Ising model on the trillium lattice: how to share the energy among clusters

The infinite trillium lattice has sites (2,1,−1), (0,0,0), (−1,2,1), (1,−1,2), repeated with periods (4,0,0), (0,4,0) and (0,0,4), with metric R² = x² + y² + z². Each site has a spin σ = ±1, and H = Σ J σᵢσⱼ, counting each pair once, with couplings labelled by symmetry class.

class | R² | example | pairs per site
1 | 6 | (2,1,−1) to (0,0,0) | 3
2 | 14 | (0,0,0) to (3,2,1) | 6
3 | 16 | (0,0,0) to (4,0,0) | 3

Bound the ground-state energy per site, E₀, for (J₁, J₂, J₃) = (3, 1, 3), (−4, 1, 1) and (8, 3, −2).

Lower bounds given as decimals are rounded down. Gaps come from the printed bounds.

With spatial averages C = ⟨σᵢσⱼ⟩, the energy per site is E = 3J₁C₁ + 6J₂C₂ + 3J₃C₃. If a cluster's energy ε averages to E over its symmetry images, then E₀ ≥ min ε. Equal shares divide each coefficient by the number of such terms in the cluster. Optimized shares, from a linear program, move weight between terms that are congruent under the lattice's symmetries. Consistent marginals also allow differences of congruent products that are not in H, which average to zero too. Every bound is checked exactly on all states. The clusters need not be nested, and a site's letter also stands for its value.

sites | cluster | terms in C₁, C₂, C₃ | states up to symmetry
6 | a (3,2,−3), b (1,−1,−2), c (1,3,−2), d (0,0,0), e (4,0,0), f (3,2,1) | 3, 6, 3 | 16
7 | a (1,−1,−2), b (−2,1,−1), c (2,1,−1), d (0,0,0), e (−1,−2,1), f (−1,2,1), g (1,−1,2) | 9, 6, 3 | 32
9 | a (2,1,−1), b (0,0,0), c (4,0,0), d (3,−2,1), e (−1,2,1), f (3,2,1), g (1,−1,2), k (1,3,2), l (2,1,3) | 13, 14, 5 | 272
11 | a (−1,2,−3), b (1,3,−2), c (−2,1,−1), d (2,1,−1), e (−4,0,0), f (0,0,0), g (0,4,0), k (−1,−2,1), l (−1,2,1), m (−3,−1,2), o (−2,1,3) | 15, 18, 6 | 384

The 7-site cluster can be checked by hand. The table below lists its states up to symmetry and a flip of all spins, with their sums of the terms in C₁, C₂, C₃, and their energies.
For (3, 1, 3), equal shares for (C₁, C₂, C₃) are (1, 1, 3), which gives ε₁ ≥ −10. Adding (ac + bf + eg) − (1/2)(ad + bd + cd + de + df + dg), which averages to 0, gives ε₁′ ≥ −9.
For (−4, 1, 1), equal shares are (−4/3, 1, 1), which gives ε₂ ≥ −29/3. Adding (4/3)(ac + bf + eg) − (2/3)(ad + bd + cd + de + df + dg), which averages to 0, gives ε₂′ ≥ −7.
For (8, 3, −2), equal shares are (8/3, 3, −2), which gives ε₃ ≥ −20.

abcdefg | sums of its terms | ε₁ | ε₁′ | 3ε₂ | ε₂′ | 3ε₃
+++++++ | 9, 6, 3 | 24 | 24 | −9 | −3 | 108
++++++− | 5, 2, 1 | 10 | 9 | −11 | −5 | 52
+++++−− | 1, 2, −1 | 0 | −2 | −1 | −3 | 32
++++−+− | 5, −2, −1 | 0 | 2 | −29 | −7 | 28
++++−−+ | 1, −2, 3 | 8 | 6 | −1 | −3 | −28
++++−−− | 1, −2, 1 | 2 | 3 | −7 | −1 | −16
+++−+++ | −3, 6, 3 | 12 | 18 | 39 | 21 | 12
+++−++− | −3, 2, 1 | 2 | 5 | 21 | 11 | −12
+++−+−− | −3, 2, −1 | −4 | −4 | 15 | 5 | 0
+++−−+− | 1, −2, −1 | −4 | 0 | −13 | 1 | −4
+++−−−+ | −3, −2, 3 | 4 | 4 | 15 | 5 | −60
++−++−− | −3, 6, −3 | −6 | −9 | 21 | 3 | 48
++−+−++ | 1, −2, −1 | −4 | −6 | −13 | −7 | −4
++−+−+− | 1, −2, −3 | −10 | −9 | −19 | −5 | 8
++−+−−+ | −3, −2, 1 | −2 | −5 | 9 | −1 | −48
++−−−++ | −3, −2, −1 | −8 | −8 | 3 | 1 | −36

For (3, 1, 3), take σ = −1 only where x + y − z ≡ 0, 6 mod 8 (8-site cell). Its moments (C₁, C₂, C₃) are (0, 0, −1), so E₀ ≤ −9. The table gives a lowest state of each cluster under equal shares, and its lower bounds. Gaps, in brackets, are relative to the ordering energy (a uniformly random configuration’s energy minus this one’s), 9. Consistent marginals gain nothing over optimized shares on these clusters. An entry “same” repeats the bound to its left.

sites | lowest state | equal | optimized
6 | ++−−+− | −12 (33%) | same
7 | ++−+−+− | −10 (11%) | −9
9 | ++−−−++−− | −960/91 (17%) | −9
11 | +−−++−++−−+ | −62/5 (38%) | −9

So E₀ = −9. On 7 sites equal shares pick ++−+−+−, which, averaged over the cluster's symmetries, gives ⟨ad⟩ = 0 but ⟨ac⟩ = 1/3, although these are congruent.

For (−4, 1, 1), take σ = −1 only where y + z ≡ 0, 3, 5 mod 8 (8-site cell). Its moments are (1/3, −1/3, −1/3), so E₀ ≤ −7. Gaps, in brackets, are relative to the ordering energy, 7. Consistent marginals gain nothing over optimized shares on these clusters.

sites | lowest state | equal | optimized
6 | ++++−− | −15 (114%) | same
7 | ++++−+− | −29/3 (38%) | −7
9 | +−+−−+−++ | −8.987 (28%) | −7
11 | ++−++−++−++ | −37/5 (5.7%) | −7

So E₀ = −7.

For (8, 3, −2), take σ = −1 only where x ≡ 0 mod 2 (4-site cell). Its moments are (−1/3, −1/3, 1), so E₀ ≤ −20. Gaps, in brackets, are relative to the ordering energy, 20. Consistent marginals gain nothing over optimized shares on these clusters.

sites | lowest state | equal | optimized
6 | ++−−−+ | −32 (60%) | same
7 | +++−−−+ | −20 | same
9 | +−−+++−−+ | −1956/91 (7.5%) | −20
11 | ++−−−−−+++− | −20 | same

So E₀ = −20. On 9 sites equal shares pick +−−+++−−+, which gives ⟨ad⟩ = 1 but ⟨bf⟩ = −1.

The linear programs for the two largest clusters took 0.1 s on 9 sites and 0.1 s on 11 sites.